A two-dimensional donor in a disc with a magnetic field: Temple and Lehmann bounds

In effective atomic units, H = ½(−i∇ + A)² − 1/r acts in the 2D continuum region r < 0.25, with ψ = 0 at r = 0.25. The vector potential A_φ = 32r describes a uniform field B = 64. States go as e^(imφ). Enclose E, the lowest level with m = 0. Levels are counted within that sector.

Bounds, including intermediate ones, are rounded outwards (lower ones down, upper ones up). Gaps and percentages come from the printed numbers.

If E < ρ ≤ E₂, the second level, then (H − E)(H − ρ) ≥ 0. That gives Temple's E ≥ ⟨H⟩ − variance/(ρ − ⟨H⟩) whenever ⟨H⟩ < ρ. Here ½(m/r + A_φ)² = 512r². The term 512r² is at least 0. Removing the wall at r = 0.25 lowers every level, to the Coulomb level n = 3/2, so E₂ ≥ −1²/(2·1.5²) ≥ −0.2223. A share 0.091 of the kinetic energy holds −1/r above its level n = 1/2, −2/0.091. The other 0.909 sees the empty cavity, whose second level exceeds 243.7, so E₂ ≥ 0.909·243.7 − 2/0.091 ≥ 199.5. Rounding down, take ρ = 199.

Put r = 0.25x and write the radial function as f(x). On 0 < x < 1,
  Hf = [−8x f″ − 8f′ − (4 − 32x³)f]/x.
The measure is x dx, and f needs f(1) = 0. In two dimensions ⟨H²⟩ diverges without the cusp f′(0) = −½f(0), so that is imposed too. The first three basis functions are
  f₁ = 2 − x − x²,  Hf₁ = 36 + 4x + 64x² − 32x³ − 32x⁴
  f₂ = x² − x³,  Hf₂ = −32 + 68x + 4x² + 32x⁴ − 32x⁵
  f₃ = x³ − x⁴,  Hf₃ = −72x + 124x² + 4x³ + 32x⁵ − 32x⁶
i, j | ⟨fᵢ, fⱼ⟩ | ⟨fᵢ, Hfⱼ⟩ | ⟨Hfᵢ, Hfⱼ⟩
1, 1 | 29/60 | 2038/105 | 70676/63
1, 2 | 3/70 | 769/315 | 474392/1155
2, 2 | 1/168 | 268/315 | 1035548/3465
1, 3 | 1/40 | 172/105 | 124868/315
2, 3 | 1/252 | 4771/6930 | 14208472/45045
3, 3 | 1/360 | 299/495 | 16334386/45045

Alone, f₁ has ⟨H⟩ = 8152/203 ≈ 40.158 and variance 708.42. Subtracting 708.42/158.84 ≈ 4.460 gives E ≥ 35.69.
The 2×2 secular equation ε² − 305.2134ε + 10145.36 ≈ 0 has roots 37.962 and 267.26 (rounded up), so E ≤ 37.962. Lehmann's vector, which maximizes the Temple bound, is near
  f = 7f₁ − 8f₂ = 14 − 7x − 15x² + 8x³,
  Hf = 508 − 516x + 416x² − 224x³ − 480x⁴ + 256x⁵,
with ⟨H⟩ = 307480/8091 ≈ 38.00272 and variance 14.222. Subtracting 14.222/161.00 ≈ 0.08834 gives E ≥ 37.9143.
The 3×3 secular equation ε³ − 993.733ε² + 206579ε − 6.46333e6 ≈ 0 has roots 37.952, 236.91 and 718.88 (rounded up), so E ≤ 37.952. Lehmann's vector is near
  f = 4f₁ − 7f₂ + 2f₃ = 8 − 4x − 11x² + 9x³ − 2x⁴,
  Hf = 368 − 604x + 476x² − 120x³ − 352x⁴ + 288x⁵ − 64x⁶,
with ⟨H⟩ ≈ 37.95427 and variance 3.144. Subtracting 3.144/161.0 ≈ 0.01953 gives E ≥ 37.9347.

More polynomials close the gap, which is given relative to Δ = E₂ − E ≈ 198:
functions | Ritz upper | Temple with Ritz's vector | Lehmann lower | gap/Δ | seconds
1 | 40.2 | 35.6 | 35.6 | 0.023 | 0.002
2 | 37.962 | 37.819 | 37.919 | 2.2e-4 | 0.002
3 | 37.952 | 37.925 | 37.936 | 8.1e-5 | 0.003
4 | 37.94905 | 37.94847 | 37.94877 | 1.4e-6 | 0.005
6 | 37.94902728 | 37.94902607 | 37.94902672 | 2.8e-9 | 0.008

The lower bound that each floor gives, with three functions (the last is min Hψ/ψ for a polynomial with one node):
floor | ρ | Lehmann
free atom | −0.2223 | no bound
shared kinetic energy | 199.5 | 37.9364
local energy | 236 | 37.9427
At ρ = 199, raising the lower bound from 37.936 to 37.94902672 closes 81% of the 3-function gap.

Local-energy bounds on the same level with ∂ψ/∂r = −σψ at r = 0.25:
σ | lower | upper
0 | 5.95 | 5.96
4 | 14.95 | 14.96
40 | 32.14 | 32.15
∞ (ψ = 0) | 37.94 | 37.95